Building Bazley's bound for ¹Σg⁺, ³Σu⁺ and ¹Σu⁺ in C₂¹⁰⁺ at R = 0.5 bohr

Two electrons move in the continuum around fixed nuclei: C(1) and C(2) are a distance R apart, where R = 0.5. In atomic units Ĥ = h₁ + h₂ + 1/r₁₂, with h = −∇²/2 − 6/r_C(1) − 6/r_C(2). Energies omit the nuclear repulsion, 36/0.5 = 72. The point group is D∞h, of whose rotations about the z axis only multiples of 45° are used to sort the states. In each of the sectors ¹Σg⁺ (totally symmetric), ³Σu⁺ (transforming like z) and ¹Σu⁺, the levels are E₀ ≤ E₁ ≤ …, with each multiplet counted once. Which configurations carry the lower bound on E₀?

Bounds are rounded outwards (lower ones down, upper ones up). Gaps and percentages come from the printed numbers.

The states of h below −3.4 are counted by the eigenvalues above 1 of its Birman–Schwinger kernel. Expanding that in 1300 Sturmians, with a bound on the rest, shows that eigenvalue number 31 is at most 0.969, so there are only 30: 6×σg + 4×σu + 4×πu + 2×πg + 2×δg + δu + φu. Gaussian orbitals |i⟩ approximate those, and 2×σg + σu + πg + πu more, marked °, allow for correlation. Bounds on their residuals prove h ≥ Σ eᵢ|i⟩⟨i| − 3.4(1 − P), where P projects on all 37. These are the main ones used below, with their radius about the centre of charge and their e:

orbital | √⟨r²⟩ | e
1σg | 0.323 | −32.797
1σu | 0.391 | −25.258
2σg | 0.843 | −11.481
3σg | 0.78 | −9.271
2σu | 1.0 | −9.116
4σg | 1.6 | −5.854
5σg | 1.7 | −5.025
3σu | 1.9 | −4.874
6σg | 2.7 | −3.544
7σg° | 0.88 | −2.030
5σu° | 0.91 | −1.297
8σg° | 1.1 | 0.905

Without repulsion a configuration has its bare energy, the sum of its e. A state with an electron outside P is only known to lie above −32.797 − 3.4 = −36.197, a ceiling on every bound from these orbitals. Bazley's projection restores part of the repulsion: by Cauchy–Schwarz, 1/r₁₂ is at least the operator that is (Q r₁₂ Q)⁻¹ on a set Q of configurations and 0 elsewhere, so that replacement lowers every level. A bound is set either by an eigenvalue of the matrix inside Q or by something left outside. Q starts from the lowest configuration. Each later step adds the lowest one outside if that holds the bound down, and otherwise the one that gains most at that step. The first few give a certificate: with their bare energies D on a diagonal and a rounded matrix M ≥ Q r₁₂ Q, completing squares in D + M⁻¹ − x leaves as many negative ones as there are eigenvalues below x. That is done with the exact M⁻¹ and shown rounded, without terms under 0.0005, and rounding M and x can leave it a little below the table's row for the same configurations. The conclusions use each table's last row, and not these short certificates.

¹Σg⁺ has 8·9/2 (σg⊗σg) + 5·6/2 (σu⊗σu) + 5·6/2 (πu⊗πu) + 3·4/2 (πg⊗πg) + 2·3/2 (δg⊗δg) + 1·2/2 (δu⊗δu) + 1·2/2 (φu⊗φu) = 77 configurations. From above, 128 correlated Gaussians give −62.5158, which leaves 3.0782 to recover from bare (1σg)².

added to Q | its bare energy | bound set by | E₀ ≥ | recovered
(1σg)² | −32.797 − 32.797 = −65.594 | Q's matrix | −63.189 | 78.1%
(1σu)² | −25.258 − 25.258 = −50.516 | Q's matrix | −63.032 | 83.2%
1σg 2σg | −32.797 − 11.481 = −44.278 | Q's matrix | −62.972 | 85.2%
1σg 8σg° | −32.797 + 0.905 = −31.892 | Q's matrix | −62.938 | 86.3%
1σg 4σg | −32.797 − 5.854 = −38.651 | Q's matrix | −62.910 | 87.2%
1σg 6σg | −32.797 − 3.544 = −36.341 | Q's matrix | −62.881 | 88.1%
1σu 2σu | −25.258 − 9.116 = −34.374 | Q's matrix | −62.866 | 88.6%
all 77 |  | Q's matrix | −62.708 | 93.8%

For the first three, with x = −62.981:

rows of M | rows of M⁻¹, to four decimals | diagonal of D + M⁻¹ − x
0.417  −0.121  −0.097 | 2.6442  0.6250  0.2784 | 0.0312
−0.121  0.495  0.038 | 0.6250  2.1750  −0.0263 | 14.6400
−0.097  0.038  0.836 | 0.2784  −0.0263  1.2297 | 19.9327

The quadratic form is about 19.933(v₃ + 0.014v₁ − 0.001v₂)² + 14.640(v₂ + 0.043v₁)² + 0.0006v₁². Outside Q nothing is below 1σg 3σg at −42.068, so E₀ ≥ −62.981, against the table's −62.972.

³Σu⁺ has 8·5 (σg⊗σu) + 5·3 (πu⊗πg) + 2·1 (δg⊗δu) = 57 configurations. From above, 128 correlated Gaussians give −56.1197, which leaves 1.9353 to recover from bare 1σg 1σu.

added to Q | its bare energy | bound set by | E₀ ≥ | recovered
1σg 1σu | −32.797 − 25.258 = −58.055 | Q's matrix | −56.332 | 89.0%
1σu 2σg | −25.258 − 11.481 = −36.739 | Q's matrix | −56.306 | 90.4%
1σu 3σg | −25.258 − 9.271 = −34.529 | Q's matrix | −56.287 | 91.4%
1σu 7σg° | −25.258 − 2.030 = −27.288 | Q's matrix | −56.268 | 92.3%
1σu 5σg | −25.258 − 5.025 = −30.283 | Q's matrix | −56.252 | 93.2%
1σg 2σu | −32.797 − 9.116 = −41.913 | Q's matrix | −56.239 | 93.8%
1σg 5σu° | −32.797 − 1.297 = −34.094 | Q's matrix | −56.223 | 94.7%
all 57 |  | Q's matrix | −56.161 | 97.9%

For the first three, with x = −56.291:

rows of M | rows of M⁻¹, to four decimals | diagonal of D + M⁻¹ − x
0.581  −0.089  −0.074 | 1.7680  0.1773  0.1547 | 0.0040
−0.089  0.878  0.011 | 0.1773  1.1569  0.0005 | 20.7089
−0.074  0.011  0.833 | 0.1547  0.0005  1.2142 | 22.9762

The quadratic form is about 22.976(v₃ + 0.007v₁)² + 20.709(v₂ + 0.009v₁)² + 0.0015v₁². Outside Q nothing is below 1σg 2σu at −41.913, so E₀ ≥ −56.291, against the table's −56.287.

¹Σu⁺ has 8·5 (σg⊗σu) + 5·3 (πu⊗πg) + 2·1 (δg⊗δu) = 57 configurations. From above, 128 correlated Gaussians give −54.1766, which leaves 3.8784 to recover from bare 1σg 1σu.

added to Q | its bare energy | bound set by | E₀ ≥ | recovered
1σg 1σu | −32.797 − 25.258 = −58.055 | Q's matrix | −55.105 | 76.1%
1σg 2σu | −32.797 − 9.116 = −41.913 | Q's matrix | −55.039 | 77.8%
1σg 5σu° | −32.797 − 1.297 = −34.094 | Q's matrix | −54.970 | 79.5%
1σg 3σu | −32.797 − 4.874 = −37.671 | Q's matrix | −54.913 | 81.0%
1σu 2σg | −25.258 − 11.481 = −36.739 | Q's matrix | −54.876 | 82.0%
1σu 7σg° | −25.258 − 2.030 = −27.288 | Q's matrix | −54.844 | 82.8%
1σu 8σg° | −25.258 + 0.905 = −24.353 | Q's matrix | −54.808 | 83.7%
all 57 |  | Q's matrix | −54.567 | 89.9%

For the first three, with x = −54.981:

rows of M | rows of M⁻¹, to four decimals | diagonal of D + M⁻¹ − x
0.340  −0.089  −0.063 | 3.0867  0.3266  0.3242 | 0.0127
−0.089  0.992  −0.152 | 0.3266  1.0748  0.2443 | 14.1428
−0.063  −0.152  0.753 | 0.3242  0.2443  1.4045 | 22.2915

The quadratic form is about 22.291(v₃ + 0.015v₁ + 0.011v₂)² + 14.140(v₂ + 0.023v₁)² + 0.0006v₁². Outside Q nothing is below 1σg 3σu at −37.671, so E₀ ≥ −54.981, against the table's −54.970.

Taking out of the full Q every configuration with an orbital of one symmetry lowers the bounds by:

orbitals | ¹Σg⁺ | ³Σu⁺ | ¹Σu⁺
σg | 2.886 (to bare (1σg)²) | 1.894 (to bare 1σg 1σu) | 3.488 (to bare 1σg 1σu)
σu | 0.230 | 1.894 (to bare 1σg 1σu) | 3.488 (to bare 1σg 1σu)
πu | 0.068 | 0.012 | 0.082
πg | 0.012 | 0.012 | 0.082
δg | under 0.001 | under 0.001 | under 0.001
δu | under 0.001 | under 0.001 | under 0.001
φu | under 0.001 | unused | unused

The full bounds took 15 s. In the vector that attains each (uncertified), the slack comes from the projected repulsion and from replacing h by e. Those two parts reach from the unrounded bound up to that vector's own true energy, and so need not add up to the gap to the Gaussians' upper bound. That gap is also given relative to the ionization energy (the ion's ground energy, from a separate trial function, less this level's upper bound: −32.792 + 62.515 = 29.723 for ¹Σg⁺, −32.792 + 56.119 = 23.327 for ³Σu⁺, −32.792 + 54.176 = 21.384 for ¹Σu⁺).

sector | leading weights | true − projected repulsion | ⟨h₁ + h₂⟩ − bare | gap
¹Σg⁺ | (1σg)² 0.995, (1σu)² 0.0030, 1σg 2σg 0.00060 | 3.0001 − 2.8094 = 0.1907 | 0.0127 | 0.1922 (0.65%)
³Σu⁺ | 1σg 1σu 0.999, 1σg 2σu 0.00013, 1σu 2σg 0.00013 | 1.9090 − 1.8802 = 0.0288 | 0.0137 | 0.0413 (0.18%)
¹Σu⁺ | 1σg 1σu 0.996, 1σg 2σu 0.0013, 1σg 5σu° 0.00064 | 3.8049 − 3.4156 = 0.3893 | 0.0262 | 0.3904 (1.8%)